Interstitial ordering on the fluorite lattice, with V₁, V₂, V₃, ε_A and ε_B

The infinite fluorite lattice has sites (0,0,0) of type A and (1,1,−1), (1,1,1) of type B, repeated with periods (2,2,0), (2,0,2) and (0,2,2), with metric R² = x² + y² + z². Each site has an occupation n = 0 or 1, and H = Σ V nᵢnⱼ, counting each pair once, with couplings labelled by symmetry class. A particle also costs ε_A on type A and ε_B on type B. The particles model guest atoms in the octahedral (A) and tetrahedral (B) holes of an fcc metal, ignoring any lower symmetry of the host.

class | R² | example | pairs per site
1 | 3 | (0,0,0) to (1,1,1), A–B | 8/3
2 | 4 | (−1,1,1) to (1,1,1), B–B | 2
3 | 8 | (−1,−1,1) to (1,1,1), B–B | 4

Bound the least energy per site E₀ at each filling θ from 0 to 1, for (V₁, V₂, V₃, ε_A, ε_B) = (5, −1, 1, 5, 0), (12, 3, 4, 5, 0), (3, 1, 1, 0, 2), (−5, 4, 4, 0, 2) and (10, −7, 6, 0, 4).

With spatial averages θ = ⟨n⟩ and P = ⟨nᵢnⱼ⟩, the energy per site is E = (8/3)V₁P₁ + 2V₂P₂ + 4V₃P₃ + (1/3)ε_A θ_A + (2/3)ε_B θ_B. An inequality that holds in every state of a small cluster can be averaged over all the cluster's symmetry images. That makes it a linear constraint on these moments in any configuration, periodic or not. Below, a, b, c, … are the values on a cluster's sites, in order, and brackets give the classes of their pairs. Coexisting domains of two structures attain the chord between their points (θ, E). Kanamori's method proves a chord to be E₀ by writing E minus the chord as a sum of nonnegative terms. Overall θ = (θ_A + 2θ_B)/3.

For (5, −1, 1, 5, 0), E = (5/3)θ_A + (40/3)P₁ − 2P₂ + 4P₃. A search of periodic cells suggests these structures, with moments (θ_A, θ_B, P₁, P₂, P₃):
I: the empty lattice; (0, 0, 0, 0, 0); θ = 0, E = 0
II: particles only at (1,1,1), (1,3,1), with periods (4,0,0), (0,4,0), (0,0,4) (12-site cell); (0, 1/4, 0, 1/12, 0); θ = 1/6, E = −1/6
III: particles only where y ≡ 1 mod 4 (6-site cell); (0, 1/2, 0, 1/3, 1/6); θ = 1/3, E = 0
IV: particles only at (1,1,1), (3,1,1), (3,3,1), (1,1,3), (3,1,3), (3,3,3), with periods (4,0,0), (0,4,0), (0,0,4) (12-site cell); (0, 3/4, 0, 7/12, 1/2); θ = 1/2, E = 5/6
V: vacancies on type A and particles on type B; (0, 1, 0, 1, 1); θ = 2/3, E = 2
VI: the full lattice; (1, 1, 1, 1, 1); θ = 1, E = 17

On the tetrahedron a (1,1,−1), b (1,−1,1), c (−1,1,1), d (1,1,1) [types BBBB; ad, bd, cd in class 2; ab, ac, bc in 3], the integer N = a+b+c−d has ⟨N⟩ = 2θ_B and ⟨N²⟩ = 4θ_B − 6P₂ + 6P₃, so N(N−1) ≥ 0 gives L₁ = θ_B − 3P₂ + 3P₃ ≥ 0.
Chord I–II is exact, as E + θ = (2/3)L₁ + 2θ_A + (40/3)P₁ + 2P₃ ≥ 0.
On the regular tetrahedron a (1,−1,−1), b (3,1,−1), c (3,−1,1), d (1,1,1) [types BBBB; all pairs in class 3], N = a+b+c+d has ⟨N⟩ = 4θ_B and ⟨N²⟩ = 4θ_B + 12P₃, so (N−1)(N−2) ≥ 0 gives L₂ = 1 − 4θ_B + 6P₃ ≥ 0.
Chord II–III is exact, as E − (θ − 1/3) = (2/3)L₁ + (1/3)L₂ + (4/3)θ_A + (40/3)P₁ ≥ 0.
On the sites of L₁, N = a+b+c−d has ⟨N⟩ = 2θ_B and ⟨N²⟩ = 4θ_B − 6P₂ + 6P₃, so (N−1)(N−2) ≥ 0 gives L₃ = 1 − θ_B − 3P₂ + 3P₃ ≥ 0.
On the sites of L₂, N = a+b+c+d has ⟨N⟩ = 4θ_B and ⟨N²⟩ = 4θ_B + 12P₃, so (N−2)(N−3) ≥ 0 gives L₄ = 3 − 8θ_B + 6P₃ ≥ 0.
Chord III–IV is exact, as E − (5θ − 5/3) = (2/3)L₃ + (1/3)L₄ + (40/3)P₁ ≥ 0.
On (0,0,0), (−1,−1,1), (1,1,1) [types ABB; ab, ac in 1; bc in 3], (a+b+c−1)(a+b+c−2) ≥ 0 gives L₅ = 1 − θ_A − 2θ_B + 2P₁ + P₃ ≥ 0.
Chord IV–V is exact, as E − (7θ − 8/3) = (2/3)L₃ + 2L₅ + (4/3)θ_A + (28/3)P₁ ≥ 0.
On (0,0,0), (1,1,1) [types AB; in class 1], L₆ = ⟨(1−a)(1−b)⟩ = 1 − θ_A − θ_B + P₁ ≥ 0.
On (−1,1,1), (1,1,1) [types BB; in class 2], L₇ = ⟨(1−a)(1−b)⟩ = 1 − 2θ_B + P₂ ≥ 0.
Chord V–VI is exact, as E − (45θ − 28) = (4/3)L₃ + (40/3)L₆ + 2L₇ + (34/3)(1 − θ_B) ≥ 0.

So at chemical potential μ the ground state has θ = 1/6 for −1 < μ < 1, θ = 1/3 for 1 < μ < 5, θ = 1/2 for 5 < μ < 7 and θ = 2/3 for 7 < μ < 45. A linear program at fixed θ also bounds E₀, starting from the range that the one-site moments leave each term alone (Fréchet's inequalities). The table gives its bound at the θ of II, III, IV and V as larger clusters are admitted, and the worst gap there, relative to the 160/27 by which V beats a random arrangement with the same θ, which has E = 214/27.

θ | 1/6 | 1/3 | 1/2 | 2/3 | gap
each term alone (Fréchet) | −1/2 | −1 | −1/6 | 2 | 17%
plus L on ≤ 3 sites | −1/2 | −1 | 1/2 | 2 | 17%
plus L on ≤ 4 sites | −1/6 | 0 | 5/6 | 2 | 0

For (12, 3, 4, 5, 0), E = (5/3)θ_A + 32P₁ + 6P₂ + 16P₃. The candidates are:
I: θ = 0, E = 0
VII: particles only at (1,1,1), (3,3,3), with periods (4,0,0), (0,4,0), (0,0,4) (12-site cell); (0, 1/4, 0, 0, 0); θ = 1/6, E = 0
VIII: particles on type A and vacancies on type B; (1, 0, 0, 0, 0); θ = 1/3, E = 5/3
IX: particles only at (0,0,0), (2,2,0), (1,1,1), (2,0,2), (0,2,2), (3,3,3), with periods (4,0,0), (0,4,0), (0,0,4) (12-site cell); (1, 1/4, 1/4, 0, 0); θ = 1/2, E = 29/3
X: vacancies only at (1,1,1), (1,3,1), with periods (2,0,2), (2,0,−2), (0,4,0) (6-site cell); (1, 1/2, 1/2, 1/6, 1/6); θ = 2/3, E = 64/3
XI: vacancies only at (1,1,1), (3,3,3), with periods (4,0,0), (0,4,0), (0,0,4) (12-site cell); (1, 3/4, 3/4, 1/2, 1/2); θ = 5/6, E = 110/3
VI: θ = 1, E = 167/3

Chord I–VII is exact, as E = (5/3)θ_A + 32P₁ + 6P₂ + 16P₃ ≥ 0.
On the centred tetrahedron a (−1,−1,−1), b (1,1,−1), c (0,0,0), d (1,−1,1), e (−1,1,1) [types BBABB; ac, bc, cd, ce in 1; ab, ad, ae, bd, be, de in 3], N = a+b+c+d+e has ⟨N⟩ = θ_A + 4θ_B and ⟨N²⟩ = θ_A + 4θ_B + 8P₁ + 12P₃, so (N−1)(N−2) ≥ 0 gives L₈ = 1 − θ_A − 4θ_B + 4P₁ + 6P₃ ≥ 0.
Chord VII–VIII is exact, as E − (10θ − 5/3) = (5/3)L₈ + (76/3)P₁ + 6P₂ + 6P₃ ≥ 0.
On the tetrahedron a (0,0,0), b (1,−1,1), c (−1,1,1), d (1,1,1) [types ABBB; ab, ac, ad in 1; bd, cd in 2; bc in 3], N = a+b+c+d has ⟨N⟩ = θ_A + 3θ_B and ⟨N²⟩ = θ_A + 3θ_B + 6P₁ + 4P₂ + 2P₃, so (N−1)(N−2) ≥ 0 gives L₉ = 1 − θ_A − 3θ_B + 3P₁ + 2P₂ + P₃ ≥ 0.
Chord VIII–IX is exact, as E − (48θ − 43/3) = (31/3)L₅ + (5/9)L₆ + (4/9)L₈ + 3L₉ ≥ 0.
On the sites of L₈, N = a+b+2c+d+e has ⟨N⟩ = 2θ_A + 4θ_B and ⟨N²⟩ = 4θ_A + 4θ_B + 16P₁ + 12P₃, so (N−3)(N−4) ≥ 0 gives L₁₀ = 6 − 5θ_A − 12θ_B + 8P₁ + 6P₃ ≥ 0.
On a (0,0,0), b (−1,−1,1), c (1,−1,1), d (−1,1,1), e (1,1,1) [types ABBBB; ab, ac, ad, ae in 1; bc, bd, ce, de in 2; be, cd in 3], N = 2a+b+c+d+e has ⟨N⟩ = 2θ_A + 4θ_B and ⟨N²⟩ = 4θ_A + 4θ_B + 16P₁ + 8P₂ + 4P₃, so (N−3)(N−4) ≥ 0 gives L₁₁ = 6 − 5θ_A − 12θ_B + 8P₁ + 4P₂ + 2P₃ ≥ 0.
Chord IX–X is exact, as E − (70θ − 76/3) = (2/9)L₂ + (40/9)L₆ + (35/18)L₁₀ + (3/2)L₁₁ ≥ 0.
On the sites of L₈, N = a+b+c+d+e has ⟨N⟩ = θ_A + 4θ_B and ⟨N²⟩ = θ_A + 4θ_B + 8P₁ + 12P₃, so (N−3)(N−4) ≥ 0 gives L₁₂ = 6 − 3θ_A − 12θ_B + 4P₁ + 6P₃ ≥ 0.
On the sites of L₁₁, N = a+b+c+d+e has ⟨N⟩ = θ_A + 4θ_B and ⟨N²⟩ = θ_A + 4θ_B + 8P₁ + 8P₂ + 4P₃, so (N−3)(N−4) ≥ 0 gives L₁₃ = 6 − 3θ_A − 12θ_B + 4P₁ + 4P₂ + 2P₃ ≥ 0.
Chord X–XI is exact, as E − (92θ − 40) = (52/3)L₆ + (13/6)L₁₂ + (3/2)L₁₃ + (2/3)(1 − θ_A) ≥ 0.
On (−1,−1,1), (1,1,1) [types BB; in class 3], L₁₄ = ⟨(1−a)(1−b)⟩ = 1 − 2θ_B + P₃ ≥ 0.
Chord XI–VI is exact, as E − (114θ − 175/3) = 32L₆ + 6L₇ + 16L₁₄ + (13/3)(1 − θ_A) ≥ 0.
So θ = 1/6 for 0 < μ < 10, θ = 1/3 for 10 < μ < 48, θ = 1/2 for 48 < μ < 70, θ = 2/3 for 70 < μ < 92 and θ = 5/6 for 92 < μ < 114.

For (3, 1, 1, 0, 2), E = (4/3)θ_B + 8P₁ + 2P₂ + 4P₃. The candidates are:
I: θ = 0, E = 0
VIII: θ = 1/3, E = 0
IX: θ = 1/2, E = 7/3
X: θ = 2/3, E = 17/3
XI: θ = 5/6, E = 10
VI: θ = 1, E = 46/3

Chord I–VIII is exact, as E = (4/3)θ_B + 8P₁ + 2P₂ + 4P₃ ≥ 0.
Chord VIII–IX is exact, as E − (14θ − 14/3) = (88/27)L₆ + (14/27)L₈ + (8/9)L₉ + (2/9)P₂ ≥ 0.
Chord IX–X is exact, as E − (20θ − 23/3) = (1/2)L₂ + 4L₆ + (1/2)L₁₁ + (1/6)(1 − θ_A) ≥ 0.
Chord X–XI is exact, as E − (26θ − 35/3) = 4L₆ + (1/2)L₁₂ + (1/2)L₁₃ + (5/3)(1 − θ_A) ≥ 0.
Chord XI–VI is exact, as E − (32θ − 50/3) = 8L₆ + 2L₇ + 4L₁₄ + (8/3)(1 − θ_A) ≥ 0.
So θ = 1/3 for 0 < μ < 14, θ = 1/2 for 14 < μ < 20, θ = 2/3 for 20 < μ < 26 and θ = 5/6 for 26 < μ < 32.

For (−5, 4, 4, 0, 2), E = (4/3)θ_B − (40/3)P₁ + 8P₂ + 16P₃. The candidates are:
I: θ = 0, E = 0
IX: θ = 1/2, E = −3
X: θ = 2/3, E = −2
XI: θ = 5/6, E = 3
VI: θ = 1, E = 12

On the sites of L₆, L₁₅ = ⟨b(1−a)⟩ = θ_B − P₁ ≥ 0.
On the sites of L₈, N = a+b−c+d+e has ⟨N⟩ = −θ_A + 4θ_B and ⟨N²⟩ = θ_A + 4θ_B − 8P₁ + 12P₃, so N(N−1) ≥ 0 gives L₁₆ = θ_A − 4P₁ + 6P₃ ≥ 0.
Chord I–IX is exact, as E + 6θ = (16/3)L₁₅ + 2L₁₆ + 8P₂ + 4P₃ ≥ 0.
On the square a (−1,−1,1), b (1,−1,1), c (−1,1,1), d (1,1,1) [types BBBB; ab, ac, bd, cd in 2; ad, bc in 3], N = a+b+c+d has ⟨N⟩ = 4θ_B and ⟨N²⟩ = 4θ_B + 8P₂ + 4P₃, so (N−1)(N−2) ≥ 0 gives L₁₇ = 1 − 4θ_B + 4P₂ + 2P₃ ≥ 0.
Chord IX–X is exact, as E − (6θ − 6) = 2L₂ + (40/3)L₁₅ + 2L₁₇ + 2(1 − θ_A) ≥ 0.
Chord X–XI is exact, as E − (30θ − 22) = 2L₄ + 2L₁₃ + (64/3)L₁₅ + 4(1 − θ_A) ≥ 0.
Chord XI–VI is exact, as E − (54θ − 42) = 8L₇ + 16L₁₄ + (40/3)L₁₅ + 18(1 − θ_A) ≥ 0.
So θ = 1/2 for −6 < μ < 6, θ = 2/3 for 6 < μ < 30 and θ = 5/6 for 30 < μ < 54.

For (10, −7, 6, 0, 4), E = (8/3)θ_B + (80/3)P₁ − 14P₂ + 24P₃. The candidates are:
I: θ = 0, E = 0
II: θ = 1/6, E = −1/2
VIII: θ = 1/3, E = 0
IV: θ = 1/2, E = 35/6
V: θ = 2/3, E = 38/3
XII: vacancies only at (1,1,1), (1,1,3), with periods (4,0,0), (0,4,0), (0,0,4) (12-site cell); (1, 3/4, 3/4, 7/12, 1/2); θ = 5/6, E = 155/6
VI: θ = 1, E = 118/3

Chord I–II is exact, as E + 3θ = (14/3)L₁ + θ_A + (80/3)P₁ + 10P₃ ≥ 0.
Chord II–VIII is exact, as E − (3θ − 1) = (14/3)L₁ + L₈ + (68/3)P₁ + 4P₃ ≥ 0.
On a (1,1,−1), b (0,0,0), c (1,−1,1), d (−1,1,1), e (1,1,1) [types BABBB; ab, bc, bd, be in 1; ae, ce, de in 2; ac, ad, cd in 3], N = a+b+c+d−e has ⟨N⟩ = θ_A + 2θ_B and ⟨N²⟩ = θ_A + 4θ_B + 4P₁ − 6P₂ + 6P₃, so (N−1)(N−2) ≥ 0 gives L₁₈ = 1 − θ_A − θ_B + 2P₁ − 3P₂ + 3P₃ ≥ 0.
On the sites of L₈, N = a+b+2c+d+e has ⟨N⟩ = 2θ_A + 4θ_B and ⟨N²⟩ = 4θ_A + 4θ_B + 16P₁ + 12P₃, so (N−2)(N−3) ≥ 0 gives L₁₉ = 3 − 3θ_A − 8θ_B + 8P₁ + 6P₃ ≥ 0.
Chord VIII–IV is exact, as E − (35θ − 35/3) = 4L₅ + (14/3)L₁₈ + L₁₉ + (4/3)P₁ ≥ 0.
Chord IV–V is exact, as E − (41θ − 44/3) = 8L₅ + (1/3)L₁₂ + (14/3)L₁₈ ≥ 0.
Chord V–XII is exact, as E − (79θ − 40) = (14/3)L₃ + (76/3)L₆ + (1/3)L₁₂ + 8L₁₄ ≥ 0.
Chord XII–VI is exact, as E − (81θ − 125/3) = (14/3)L₃ + (80/3)L₆ + 10L₁₄ + (1/3)(1 − θ_A) ≥ 0.
So θ = 1/6 for −3 < μ < 3, θ = 1/3 for 3 < μ < 35, θ = 1/2 for 35 < μ < 41, θ = 2/3 for 41 < μ < 79 and θ = 5/6 for 79 < μ < 81.

The searches whose results were kept took 0.6 s.